The best shape of cluster for the t–J model on the pyrochlore lattice at n = 3/4

Spin-½ electrons move on an infinite three-dimensional lattice with sites A, B, C and D in each cell, and the operators c are projected so that no site is doubly occupied. Each cell's bonds, with the far end's cell offset in brackets, are A–B, A–C, A–D, B–C, B–D, C–D, B–A(1,0,0), C–A(0,1,0), D–A(0,0,1), B–D(1,0,−1), B–C(1,−1,0), C–D(0,1,−1). Each site has six bonds.

  H = Σ_bonds [−t T_ij + J(S_i·S_j − (1/4) n_i n_j)],

with T_ij = Σ_σ (c†_iσ c_jσ + h.c.), n_i = n_i↑ + n_i↓ and S_i the spin at i. Here t = −1 and J = 0.3. There are n = 3/4 electrons per site, or 3 per cell, and e is the ground-state energy per site.

Which of these clusters of six sites gives the highest lower bound on e? Sites are named by position, so B100 is site B of cell (1,0,0).
  (a) A001 B001 B010 D010 C100 D100
  (b) A001 B001 C001 B010 D010 C100
  (c) A001 B001 C001 B010 D010 D100
  (d) B001 C001 B010 D010 C100 D100
  (e) A001 B001 C001 B010 D010 A011
  (f) A001 B001 C001 A010 B010 D010
  (g) A000 B000 C000 D000 A001 B001
  (h) A000 B000 C000 D000 A001 A010
  (i) A001 B001 C001 D001 D010 A011

Bounds are rounded outwards (lower ones down, upper ones up). Gaps come from the printed numbers.

Averaging a ground state over the lattice's symmetries keeps its energy and gives equivalent terms equal means. All sites are equivalent. So if a cluster operator h has the same total coefficient, for each type of term, as one cell of H − μ Σ n_i, then 4e − 3μ = ⟨h⟩, which is at least the lowest level λ of h over all sectors of particle number and Sᶻ. Each bound has its own best μ, and a cluster's means refer to a mixture of the lowest states of h with the right density. A cell has twelve bonds, so with the sites numbered as listed, equal weights are:
cluster | bonds | shape | weight of a bond | of a site
(a) | 12 26 34 35 56 | path | 12/5 | 2/3
(b) | 12 13 23 35 45 46 | triangle, three dangling sites | 2 | 2/3
(c) | 12 13 23 26 35 45 | triangle, three dangling sites | 2 | 2/3
(d) | 12 16 24 34 35 56 | 6-ring | 2 | 2/3
(e) | 12 13 23 35 36 45 56 | two triangles, one dangling site | 12/7 | 2/3
(f) | 12 13 23 36 45 46 56 | two triangles | 12/7 | 2/3
(g) | 12 13 14 23 24 34 45 56 | four triangles, two dangling sites | 3/2 | 2/3
(h) | 12 13 14 23 24 34 36 45 | four triangles, two dangling sites | 3/2 | 2/3
(i) | 12 13 14 23 24 34 35 36 56 | five triangles | 4/3 | 2/3

Upper bounds come from trial states. Uncorrelated sites, filled at random, have energy −81/640. A Fermi sea with one fixed spin direction on each site (a net spin of 0.38 per site) gives e ≤ −0.9486. Separate rods holding 17/24 of the bonds, in matrix-product states of bond dimension 50, give e ≤ −0.8967. A gap is the distance from a lower bound to −0.9486, relative to the energy −81/640 + 0.9486 ≈ 0.8220 gained over the uncorrelated sites.

Each bound is at its best μ. N lists the particle numbers in one optimal mixture, with uncertified probabilities.
cluster | equal weights | optimized weights | gap | N | seconds
(a) | −1.7807 | −1.7296 | 95% | 4 (0.50), 5 (0.50) | 0.1
(b) | −1.6585 | −1.4743 | 64% | 3 (0.01), 4 (0.48), 5 (0.51) | 0.2
(c) | −1.6480 | −1.4430 | 60% | 4 (0.49), 5 (0.50), others (0.01) | 0.3
(d) | −1.6286 | −1.6286 | 83% | 4 (0.50), 5 (0.50) | <0.1
(e) | −1.5223 | −1.3844 | 53% | 3 (0.02), 4 (0.46), 5 (0.52) | 0.4
(f) | −1.5358 | −1.4318 | 59% | 3 (0.024), 4 (0.451), 5 (0.525) | 0.1
(g) | −1.4597 | −1.2876 | 41% | 2 (0.007), 4 (0.478), 5 (0.515) | 0.2
(h) | −1.3908 | −1.2495 | 37% | 4 (0.50), 5 (0.50) | 0.3
(i) | −1.3642 | −1.2195 | 33% | 2 (0.01), 3 (0.01), 4 (0.44), 5 (0.54) | 0.2

Cluster (i) is best either way. Here a cluster with more bonds always gives the better optimized bound. Reweighting helps (c) most, by 0.2050.

The weights of (a), at μ = 3.31, round to
  h = 2.94(T_12 + T_34)/2 + 5.65(T_26 + T_35)/2 + 3.41 T_56 + 0.71(S_1·S_2 + S_3·S_4)/2 + 1.69(S_2·S_6 + S_3·S_5)/2 + 1.2 S_5·S_6 − 0.36(n_1 n_2 + n_3 n_4)/2 − 0.38(n_2 n_6 + n_3 n_5)/2 − 0.16 n_5 n_6 − 1.46(n_1 + n_4)/2 − 4.72(n_2 + n_3)/2 − 7.06(n_5 + n_6)/2.
With 0, 1, 2, … electrons the lowest levels are about 0.00, −8.34, −13.35, −15.82, −16.849, −16.847, −15.83. The proved minimum gives e ≥ [−16.8490 + 3.31 × 3]/4 ≥ −1.7298. A separate certificate, not shown, has less rounded coefficients, and its own minimum over all particle numbers gives −1.7296.

The weights of (h), at μ = 1.25, round to
  h = 1.15 T_12 + 5.8(T_13 + T_14 + T_23 + T_24)/4 + 2.24 T_34 + 2.81(T_36 + T_45)/2 + 0.57 S_1·S_2 + 2.46(S_1·S_3 + S_1·S_4 + S_2·S_3 + S_2·S_4)/4 + 0.86 S_3·S_4 − 0.29(S_3·S_6 + S_4·S_5)/2 − 1.28 n_1 n_2 − 3.27(n_1 n_3 + n_1 n_4 + n_2 n_3 + n_2 n_4)/4 + 0.95 n_3 n_4 + 2.7(n_3 n_6 + n_4 n_5)/2 + 4.41(n_1 + n_2)/2 − 6.14(n_3 + n_4)/2 − 3.27(n_5 + n_6)/2.
The levels are about 0.00, −5.79, −8.69, −8.718, −8.748, −8.749, −6.99. The proved minimum gives e ≥ [−8.7488 + 1.25 × 3]/4 = −1.2497. A separate certificate with less rounded coefficients gives −1.2495.

For (i), at μ = 1.16, h is the sum over rows of the coefficient times the average of the operators.
operators | equal share | mean at equal shares (uncertified) | optimized coefficient, rounded
T_ij, total 12:
  T_12, T_14, T_24 | 1/3 | −0.48 | 2.99
  T_13, T_23, T_34 | 1/3 | −0.41 | 5.96
  T_35, T_36 | 2/9 | −0.39 | 2.9
  T_56 | 1/9 | −0.47 | 0.15
S_i·S_j, total 3.6:
  S_1·S_2, S_1·S_4, S_2·S_4 | 1/3 | 0.13 | 1.6
  S_1·S_3, S_2·S_3, S_3·S_4 | 1/3 | 0.07 | 2.57
  S_3·S_5, S_3·S_6 | 2/9 | −0.09 | −0.67
  S_5·S_6 | 1/9 | 0.13 | 0.1
n_i n_j, total −0.9:
  n_1 n_2, n_1 n_4, n_2 n_4 | 1/3 | 0.52 | −3.17
  n_1 n_3, n_2 n_3, n_3 n_4 | 1/3 | 0.49 | −1.16
  n_3 n_5, n_3 n_6 | 2/9 | 0.50 | 4.17
  n_5 n_6 | 1/9 | 0.53 | −0.74
n_i, total −4.64:
  n_1, n_2, n_4 | 1/2 | 0.76 | 5.04
  n_3 | 1/6 | 0.69 | −6.61
  n_5, n_6 | 1/3 | 0.76 | −3.07
The levels are about 0.00, −8.22, −8.358, −8.363, −8.362, −8.358, −6.66. The proved minimum gives e ≥ [−8.3633 + 1.16 × 3]/4 ≥ −1.2209. A separate certificate with less rounded coefficients gives −1.2195. Equal weights let ⟨S_5·S_6⟩ exceed ⟨S_3·S_5⟩ by 0.22, and the optimum brings both to about 0.02.

The gap 0.2709 of (i) splits among the terms of H by the difference of their uncertified means:
term | coefficient per site | mean in the bound | in the best trial state | part of the gap
T_ij | 3 | −0.374 | −0.316 | 0.174
S_i·S_j | 0.9 | 0.023 | 0.134 | 0.100
n_i n_j | −0.225 | 0.524 | 0.538 | −0.003

Two shapes can share H, each adding its own λ. Pairing (i) with (a), (b), (c), (d), (e), (f), (g) or (h) gains nothing at this precision.

Result: −1.2195 ≤ e ≤ −0.9486, a gap of 33%. The lower bound comes from the separate certificate for cluster (i).

With J tripled, the optimized bounds become (a) −2.4210, (b) −1.8040, (c) −1.7970, (d) −2.2018, (e) −1.7504, (f) −1.7810, (g) −1.6414, (h) −1.6300 and (i) −1.5997, so the lead is unchanged.